Ground-state energy of soft matter in 3 dimensions with the contact repulsion max(0, 1 − r/2.2)^(3/2)

Identical classical particles lie in 3 dimensions at mean density 1, with the pair energy v(r) = max(0, 1 − r/2.2)^(3/2). They may coincide. Bound e₀, the infimum of the energy per particle e over all periodic configurations, with any cell and any number of particles in it.

Bounds are rounded outwards (lower ones down, upper ones up). Unless stated otherwise, gaps come from the printed bounds.

Poisson summation gives, for any smooth and rapidly falling radial h,
e = [ĥ(0) − h(0)]/2 + ½ Σ n (v − h)(r) + ½ Σ m ĥ(k),
where n is the mean number of partners at distance r, m ≥ 0 is the Bragg intensity at |k| > 0 (1 for each reciprocal vector of a lattice), and transforms use exp(−2πik·x). The first term is Cohn and Kumar's bound if h ≤ v and ĥ ≥ 0. Numerically v̂(0) = 6.7965, and v̂ dips to −0.028 at k = 0.60, so h = v isn't allowed. The bcc crystal has its first Bragg shell at 1.122, and putting that at the dip would take (1.122/0.60)³ = 6.5 particles per site.

The best trial crystal from a wider scan, and four of its rivals, with each pair on a site costing v(0) = 1. Both v and e use the unrounded r, and e covers all shells, with the tail bounded.
crystal | per site | first three r (n) on other sites | v(r) | e, at most
simple hexagonal (c/a = 0.85) | 1 | 0.941 (2), 1.108 (6), 1.454 (12) | 0.433, 0.350, 0.198 | 2.894
bcc | 1 | 1.091 (8), 1.26 (6), 1.782 (12) | 0.358, 0.279, 0.0829 | 2.905
ideal hcp | 1 | 1.122 (12), 1.587 (6), 1.833 (2) | 0.343, 0.147, 0.0681 | 2.944
diamond | 3 | 1.249 (12), 2.04 (36), 2.392 (36) | 0.284, 0.0197, 0 | 3.060
diamond | 2 | 1.091 (8), 1.782 (24), 2.089 (24) | 0.358, 0.0829, 0.0113 | 3.062

A certificate of degree 3. With x = 0.5πr² and y = πk²/0.5, the transform takes x, x², x³ times e⁻ˣ to 1.5 − y, 3.75 − 5y + y², 13.125 − 26.25y + 10.5y² − y³ times 0.5^(−3/2) e⁻ʸ. So
h = (0.93 − 0.197x + 0.487x² − 0.0634x³) e⁻ˣ has
ĥ = 0.5^(−3/2) (1.628625 − 0.57375y − 0.1787y² + 0.0634y³) e⁻ʸ.
Interval arithmetic proves h ≤ v and ĥ ≥ 0. It's nearly tight at r = 0.21 (v = 0.8603, h = 0.8572), r = 2.2 (v = 0, h = −0.0001394) and k = 0.68 (ĥ = 0.0013). With ĥ(0) = 4.6064 it gives e₀ ≥ 1.8.

Higher degrees, verified in the same way, with the best of five widths. Gaps are relative to the correlation energy, 0.504, by which the upper bound undercuts the 3.398 of uncorrelated particles. The shells (uncertified) are the first with a weight over 0.001 in the relaxed optimum, the cheapest n, m ≥ 0 that obey Poisson's formula to that degree. No configuration need have them.
degree | x/πr² | r (n) | k (m) | lower bound | gap | seconds (for that width)
3 | 0.5 | 0.212 (4.34), 2.199 (180) | 0.681 (15.1) | 1.86 | 205% | 0.05
7 | 0.5 | 0.349 (6.4), 2.163 (88.3) | 0.594 (11.2), 1.038 (19.6) | 2.564 | 65% | 0.06
15 | 0.8 | 0.225 (3.74), 0.507 (2.72), 2.16 (86.5) | 0.594 (11.1), 1.037 (20.7) | 2.617 | 55% | 0.06
27 | 1.5 | 0.171 (2.38), 0.361 (2.09), 0.542 (2.02) | 0.593 (11), 1.037 (20.4) | 2.625 | 53% | 0.2
41 | 1 | 0.139 (2.38), 0.276 (0.88), 0.473 (2.11) | 0.594 (11.1), 1.037 (21) | 2.640 | 50% | 0.3
So 2.640 ≤ e₀ ≤ 2.894.

The gap, from unrounded values, shell by shell in the best trial state:
shell | n or m | share of gap
r = 0.941 | 2 | 4.8%
r = 1.108 | 6 | 16.2%
r = 1.454 | 12 | 25.4%
k = 1.043 | 6 | under 0.1%
k = 1.062 | 2 | under 0.1%
k = 1.488 | 12 | 0.3%
Farther shells supply 53.3%.

The last h also proves e₀ ≥ 3.124ρ − 0.484 at every density ρ.